An electron around a charged core in a spherical shell: local-energy bounds

In effective atomic units, H = −½∇² − 1/r acts in the 3D continuum region 3 < r < 9, with ψ = 0 on both walls. Bound E, the second level with ℓ = 0, from both sides. Levels are counted within that sector.

Bounds, including intermediate ones, are rounded outwards (lower ones down, upper ones up). Gaps and shortfalls come from the printed numbers.

Since −1/r ≥ −1/3, and the second level without it is at least 0.5483, E ≥ 0.2149. Removing the walls at r = 3 and 9 lowers every level, to the Coulomb level n = 2, so E ≥ −1²/(2·2²) = −0.1250. A share 0.95 of the kinetic energy holds −1/r above its level n = 1, −0.5/0.95. The other 0.05 sees the empty cavity, whose second level exceeds 0.5483, so E ≥ 0.05·0.5483 − 0.5/0.95 ≥ −0.4990.

Put r = 3 + 6x and write the radial function as f(x)/r. On 0 < x < 1,
  Hf = [−(1 + 2x)f″ − 24f]/(72 + 144x).
The boundary conditions are f(0) = 0 and f(1) = 0. Any such f with one simple node and a bounded local energy e = Hf/f is the second eigenfunction of H − e, with eigenvalue 0, so E lies between the extremes of e. The node is put at x = 1/2. For e to stay finite, f needs f″(0) = 0, f″(1) = 0 and f″(1/2) = 0.

The simplest choice is f = x − 10x³ + 15x⁴ − 6x⁵ = x(1 − x)(1 − 2x)(1 + 3x − 3x²). Then e = (3 + 4x + 6x²)/(6 + 30x + 18x² − 36x³), which is least near x = 0.37 and greatest at x = 1, so 0.298 ≤ E ≤ 13/18.

Degree 7 allows:
  f = x(1 − x)(1 − 2x)(1 + 3x − x² − 4x³ + 2x⁴) = x − 8x³ + 5x⁴ + 12x⁵ − 14x⁶ + 4x⁷,
  f′ = 1 − 24x² + 20x³ + 60x⁴ − 84x⁵ + 28x⁶,
  f″ = −48x + 60x² + 240x³ − 420x⁴ + 168x⁵,
  (72 + 144x)·Hf = 24x + 36x² − 168x³ − 180x⁴ + 384x⁵ − 96x⁷,
  e = (2 + 9x + 9x² − 6x³ − 4x⁴)/(6 + 30x + 30x² − 36x³ − 36x⁴ + 24x⁵).
Expand both polynomials in x^j(1 − x)^(5 − j):
j | numerator | denominator | ratio
0 | 2 | 6 | 0.333
1 | 19 | 60 | 0.317
2 | 65 | 210 | 0.310
3 | 95 | 294 | 0.323
4 | 57 | 132 | 0.432
5 | 10 | 18 | 0.556
The denominators are positive, so f has no other zero and e is a weighted mean of the ratios. Rows 2 and 5, rounded outwards, prove 0.309 ≤ E ≤ 0.556.

The next level in the sector is Δ ≈ 0.684 higher. Polynomials that share a numerical solution's node, near x = 0.4787, are fitted to flatten e about its energy. Checked exactly, they give:
degree | lower | upper | gap/Δ | seconds
7 | 0.29 | 0.46 | 0.25 | 0.008
9 | 0.3676 | 0.3705 | 0.0042 | 0.01
11 | 0.369083 | 0.369147 | 9.4e-5 | 0.02
13 | 0.36911605 | 0.36911665 | 8.8e-7 | 0.03

At E ≈ 0.3691 the eigenfunction's series begins x − 8.43x³ + 4x⁴ + 16.5x⁵, and f begins x − 8x³ + 5x⁴ + 12x⁵. The printed f of degree 7 has ⟨r⟩ ≈ 6.000, against 6.050 for the eigenfunction (both uncertified). Its bounds are 0.36 Δ apart, while its mean energy is only 7.2e-4 Δ below E (from unrounded values). With the node held at 1/2, the fit of degree 13 gives only 0.31 ≤ E ≤ 0.43, a gap of 0.18 Δ. The comparison bounds fall short of the best upper bound by 0.23 Δ (potential's minimum), 0.72 Δ (free atom) and 1.3 Δ (shared kinetic energy).

Local-energy bounds on the lowest level at four values of ℓ:
ℓ | lower | upper
0 | −0.03823 | −0.03822
1 | −0.00567 | −0.00566
2 | 0.05721 | 0.05722
3 | 0.14648 | 0.14649
So E lies above the lowest levels of ℓ = 0, 1, 2 and 3.